Bazley's bounds for two particles on a sphere around a magnetic monopole, with dipolar repulsion

Two charged particles on a sphere that is pierced evenly by four flux quanta have H = ½(π₁² + π₂²) + V, with V = 10/r³ along the chord r, for unit radius. The π are kinetic momenta, every Landau level is kept, and there is no Zeeman term. E is the lowest level with total angular momentum 0, whose states are spatially symmetric.

Bounds are rounded outwards (lower ones down, upper ones up). Gaps come from the printed numbers.

Write the state as f(r) times the free state in the lowest Landau level. On f, H = 2 + K + V, and means ⟨…⟩ have the weight r⁹ on [0, 2]. Here Krᵏ = ¼k(k + 10) rᵏ − k(k + 8) rᵏ⁻², so Kr² = −20 + 6r² and Kr⁴ = −48r² + 14r⁴. ⟨Krᵏ⟩ = 0 and ⟨r⟩ = 20/11 give ⟨r⁻³⟩ = 5/28, ⟨r⁻¹⟩ = 5/9, ⟨r²⟩ = 10/3, ⟨r³⟩ = 80/13, ⟨r⁴⟩ = 80/7, ⟨r⁵⟩ = 64/3, ⟨r⁶⟩ = 40, ⟨r⁷⟩ = 1280/17, ⟨r⁸⟩ = 1280/9, ⟨r⁹⟩ = 5120/19 and ⟨r¹¹⟩ = 20480/21.

K has eigenfunctions f₀ = 1, f₁ = 1 − (3/10)r² and f₂ = 1 − (7/10)r² + (7/60)r⁴, at 0, 6 and 14, and ⟨f₁²⟩ = ⟨1 − (3/5)r² + (9/100)r⁴⟩ = 1 − 2 + 36/35 = 1/35 and ⟨f₂²⟩ = ⟨1 − (7/5)r² + (217/300)r⁴ − (49/300)r⁶ + (49/3600)r⁸⟩ = 1 − 14/3 + 124/15 − 98/15 + 784/405 = 1/405. If P projects on the first n, Schwarz's inequality gives Bazley's V ≥ P(PV⁻¹P)⁻¹P. K plus this smaller operator is an n × n matrix with all other levels untouched, so its levels are lower bounds. V⁻¹ = r³/10 needs
⟨f₀|r³|f₀⟩ = ⟨r³⟩ = 80/13
⟨f₀|r³|f₁⟩ = ⟨r³ − (3/10)r⁵⟩ = 80/13 − 32/5 = −16/65
⟨f₁|r³|f₁⟩ = ⟨r³ − (3/5)r⁵ + (9/100)r⁷⟩ = 80/13 − 64/5 + 576/85 = 144/1105
⟨f₀|r³|f₂⟩ = ⟨r³ − (7/10)r⁵ + (7/60)r⁷⟩ = 80/13 − 224/15 + 448/51 = 16/3315
⟨f₁|r³|f₂⟩ = ⟨r³ − r⁵ + (49/150)r⁷ − (7/200)r⁹⟩ = 80/13 − 64/3 + 6272/255 − 896/95 = −944/62985
⟨f₂|r³|f₂⟩ = ⟨r³ − (7/5)r⁵ + (217/300)r⁷ − (49/300)r⁹ + (49/3600)r¹¹⟩ = 80/13 − 448/15 + 13888/255 − 12544/285 + 1792/135 = 5648/566865.
Normalized, V⁻¹ ≈ [[0.6154, −0.1456, 0.009713], [−0.1456, 0.4561, −0.1784], [0.009713, −0.1784, 0.4035]], which is inverted before rounding.
n = 1 gives the level 10/(80/13) ≈ 1.625 < 6, so E − 2 ≥ 1.625.
For n = 2, inverting and adding K gives [[1.758, 0.561], [0.561, 8.372]], with lowest eigenvalue 5.065 − √(3.307² + 0.561²) ≈ 1.711 < 14, so E − 2 ≥ 1.710.
For n = 3, inverting and adding K gives [[1.7787, 0.6665, 0.2519], [0.6665, 8.9008, 1.2667], [0.2519, 1.2667, 17.0323]], with lowest eigenvalue 1.716 < 24, so E − 2 ≥ 1.715.

From above, ⟨1/r³ − (3/10)/r⟩ = 5/28 − 1/6 = 1/84 and ⟨1/r³ − (3/5)/r + (9/100)r⟩ = 5/28 − 1/3 + 9/55 = 41/4620 give the Ritz matrix [[1.786, 0.704], [0.704, 9.106]], with lowest eigenvalue 5.446 − √(3.66² + 0.704²) ≈ 1.719. Here are the bounds on E − 2, with gaps relative to V's shift of this level, about 1.72.
n | lower | upper | gap
1 | 1.625 | 1.786 | 9.4%
2 | 1.7105 | 1.7186 | 0.47%
4 | 1.71625 | 1.71637 | 0.0070%
8 | 1.716346640 | 1.716346741 | 5.9×10⁻⁶%
16 | 1.71634673039 | 1.71634673084 | 2.6×10⁻⁸%
Altogether 3.71634673039 ≤ E ≤ 3.71634673084.